Local energies for hard-core bosons on a graph of six sites and nine bonds

The bonds ⟨ij⟩ are 1–2, 1–3, 2–4, 3–4, 3–5, 3–6, 4–5, 4–6, 5–6. N bosons, at most one to a site, have H = Σ [V nᵢnⱼ − t(bᵢ†bⱼ + bⱼ†bᵢ)]. Enclose the lowest eigenvalue E₀ for
  (a) N = 2; t = 2 on 1–3, 2–4 and 1 elsewhere; V = 1 on 1–3, 2–4 and 2 elsewhere
  (b) N = 2; t = 1 on 1–3, 2–4 and 2 elsewhere; V = 6 on 3–4, 2 on 1–2, 5–6 and 1 elsewhere
  (c) N = 2; t = 2 on 3–4, 1 on 1–2, 1–3, 2–4 and 3 elsewhere; V = −4 on 1–2, 5–6 and 8 elsewhere

Bounds are rounded outwards (lower ones down, upper ones up). Percentages come from the rounded numbers as printed.

(a) No off-diagonal element is positive, so by Perron–Frobenius some ground state is nonnegative and has every symmetry. Up to the site permutations (5 6) and (1 2)(3 4), the amplitudes (with their weights) are ψ₁ on 110000 (1), ψ₂ on 101000 (2), ψ₃ on 100100 (2), ψ₄ on 100010 (4), ψ₅ on 001100 (1), ψ₆ on 001010 (4), ψ₇ on 000011 (1). The weight w counts the configurations that share an amplitude. H is symmetric for the squared norm Σ wψ², and ⟨H⟩ = Σ wψ(Hψ)/Σ wψ². On the amplitudes, H acts as
  (Hψ)₁ = 2ψ₁ − 4ψ₃
  (Hψ)₂ = ψ₂ − 2ψ₃ − 2ψ₄
  (Hψ)₃ = −2ψ₁ − 2ψ₂ − 2ψ₄ − 2ψ₅
  (Hψ)₄ = −ψ₂ − ψ₃ − 2ψ₄ − 2ψ₆
  (Hψ)₅ = −4ψ₃ + 2ψ₅ − 4ψ₆
  (Hψ)₆ = −2ψ₄ − ψ₅ − ψ₇
  (Hψ)₇ = −4ψ₆ + 2ψ₇
The row sums are −2, −3, −8, −6, −6, −4, −2, so E₀ ≥ −8 (Gershgorin).

For any positive ψ, the lowest level is a weighted average of the entry-by-entry ratios Hψ/ψ, as the overlap of ψ with that nonnegative ground state shows. So the least ratio is a lower bound (Barta), while ⟨H⟩ is an upper bound. ψ = (4, 3, 6, 4, 5, 3, 2) gives Hψ = (−16, −17, −32, −23, −26, −15, −8), with ratios of about −4, −5.67, −5.33, −5.75, −5.2, −5, −4. The least gives E₀ ≥ −23/4 = −5.75, and ⟨H⟩ = (−64 − 102 − 384 − 368 − 130 − 180 − 16)/(16 + 18 + 72 + 64 + 25 + 36 + 4) = −1244/235 ≤ −5.2936.

ψ = (11, 11, 20, 15, 17, 10, 6) gives Hψ = (−58, −59, −108, −81, −86, −53, −28), with ratios of about −5.27, −5.36, −5.4, −5.4, −5.06, −5.3, −4.67. The least gives E₀ ≥ −27/5 = −5.4, and ⟨H⟩ = (−638 − 1298 − 4320 − 4860 − 1462 − 2120 − 168)/(121 + 242 + 800 + 900 + 289 + 400 + 36) = −7433/1394 ≤ −5.3321.

ψ = (41, 41, 74, 56, 60, 36, 20) gives Hψ = (−214, −219, −396, −299, −320, −192, −104), with ratios of about −5.22, −5.34, −5.35, −5.34, −5.33, −5.33, −5.2. The least gives E₀ ≥ −198/37 ≥ −5.3514, and ⟨H⟩ = (−8774 − 17958 − 58608 − 66976 − 19200 − 27648 − 2080)/(1681 + 3362 + 10952 + 12544 + 3600 + 5184 + 400) ≤ −5.3347.

Hence −5.3514 ≤ E₀ ≤ −5.3347, a gap of 0.31% of the trial energy's depth below the best unsymmetrized configuration (at 0). Numerically (uncertified) E₀ ≈ −5.3349, so the lower bound has 99% of the slack.

(b) Now
  (Hψ)₁ = 2ψ₁ − 2ψ₃
  (Hψ)₂ = ψ₂ − 4ψ₃ − 4ψ₄
  (Hψ)₃ = −ψ₁ − 4ψ₂ − 4ψ₄ − ψ₅
  (Hψ)₄ = −2ψ₂ − 2ψ₃ − 4ψ₄ − ψ₆
  (Hψ)₅ = −2ψ₃ + 6ψ₅ − 8ψ₆
  (Hψ)₆ = −ψ₄ − 2ψ₅ − 3ψ₆ − 2ψ₇
  (Hψ)₇ = −8ψ₆ + 2ψ₇
The row sums are 0, −7, −10, −9, −4, −8, −6, so E₀ ≥ −10.

ψ = (2, 5, 6, 6, 4, 4, 4) gives Hψ = (−8, −43, −50, −50, −20, −34, −24), with ratios of about −4, −8.6, −8.33, −8.33, −5, −8.5, −6. The least gives E₀ ≥ −43/5 = −8.6, and ⟨H⟩ = (−16 − 430 − 600 − 1200 − 80 − 544 − 96)/(4 + 50 + 72 + 144 + 16 + 64 + 16) = −1483/183 ≤ −8.1038.

ψ = (4, 15, 17, 17, 8, 9, 7) gives Hψ = (−26, −121, −140, −141, −58, −74, −58), with ratios of about −6.5, −8.07, −8.24, −8.29, −7.25, −8.22, −8.29. The least gives E₀ ≥ −141/17 ≥ −8.2942, and ⟨H⟩ = (−104 − 3630 − 4760 − 9588 − 464 − 2664 − 406)/(16 + 450 + 578 + 1156 + 64 + 324 + 49) ≤ −8.1971.

ψ = (15, 63, 72, 73, 31, 37, 29) gives Hψ = (−114, −517, −590, −599, −254, −304, −238), with ratios of about −7.6, −8.21, −8.19, −8.21, −8.19, −8.22, −8.21. The least gives E₀ ≥ −304/37 ≥ −8.2163, and ⟨H⟩ = (−1710 − 65142 − 84960 − 174908 − 7874 − 44992 − 6902)/(225 + 7938 + 10368 + 21316 + 961 + 5476 + 841) ≤ −8.2013.

Hence −8.2163 ≤ E₀ ≤ −8.2013, a gap of 0.18% of the trial energy's depth below the best unsymmetrized configuration (at 0). Numerically E₀ ≈ −8.2015, so the lower bound has 99% of the slack.

(c) Now
  (Hψ)₁ = −4ψ₁ − 2ψ₃
  (Hψ)₂ = 8ψ₂ − 3ψ₃ − 6ψ₄
  (Hψ)₃ = −ψ₁ − 3ψ₂ − 6ψ₄ − ψ₅
  (Hψ)₄ = −3ψ₂ − 3ψ₃ − 4ψ₄ − ψ₆
  (Hψ)₅ = −2ψ₃ + 8ψ₅ − 12ψ₆
  (Hψ)₆ = −ψ₄ − 3ψ₅ + 3ψ₆ − 3ψ₇
  (Hψ)₇ = −12ψ₆ − 4ψ₇
The row sums are −6, −1, −11, −11, −6, −4, −16, so E₀ ≥ −16.

ψ = (2, 2, 3, 3, 2, 2, 5) gives Hψ = (−14, −11, −28, −29, −14, −18, −44), with ratios of about −7, −5.5, −9.33, −9.67, −7, −9, −8.8. The least gives E₀ ≥ −29/3 ≥ −9.6667, and ⟨H⟩ = (−28 − 44 − 168 − 348 − 28 − 144 − 220)/(4 + 8 + 18 + 36 + 4 + 16 + 25) = −980/111 ≤ −8.8288.

ψ = (6, 8, 15, 15, 8, 8, 19) gives Hψ = (−54, −71, −128, −137, −62, −72, −172), with ratios of about −9, −8.875, −8.53, −9.13, −7.75, −9, −9.05. The least gives E₀ ≥ −137/15 ≥ −9.1334, and ⟨H⟩ = (−324 − 1136 − 3840 − 8220 − 496 − 2304 − 3268)/(36 + 128 + 450 + 900 + 64 + 256 + 361) ≤ −8.9239.

ψ = (19, 26, 47, 50, 24, 26, 63) gives Hψ = (−170, −233, −421, −445, −214, −233, −564), with ratios of about −8.95, −8.96, −8.96, −8.9, −8.92, −8.96, −8.95. The least gives E₀ ≥ −233/26 ≥ −8.9616, and ⟨H⟩ = (−3230 − 12116 − 39574 − 89000 − 5136 − 24232 − 35532)/(361 + 1352 + 4418 + 10000 + 576 + 2704 + 3969) ≤ −8.9315.

Hence −8.9616 ≤ E₀ ≤ −8.9315, a gap of 0.61% of the trial energy's depth below the best unsymmetrized configuration (at −4). Numerically E₀ ≈ −8.9318, so the lower bound has over 99% of the slack.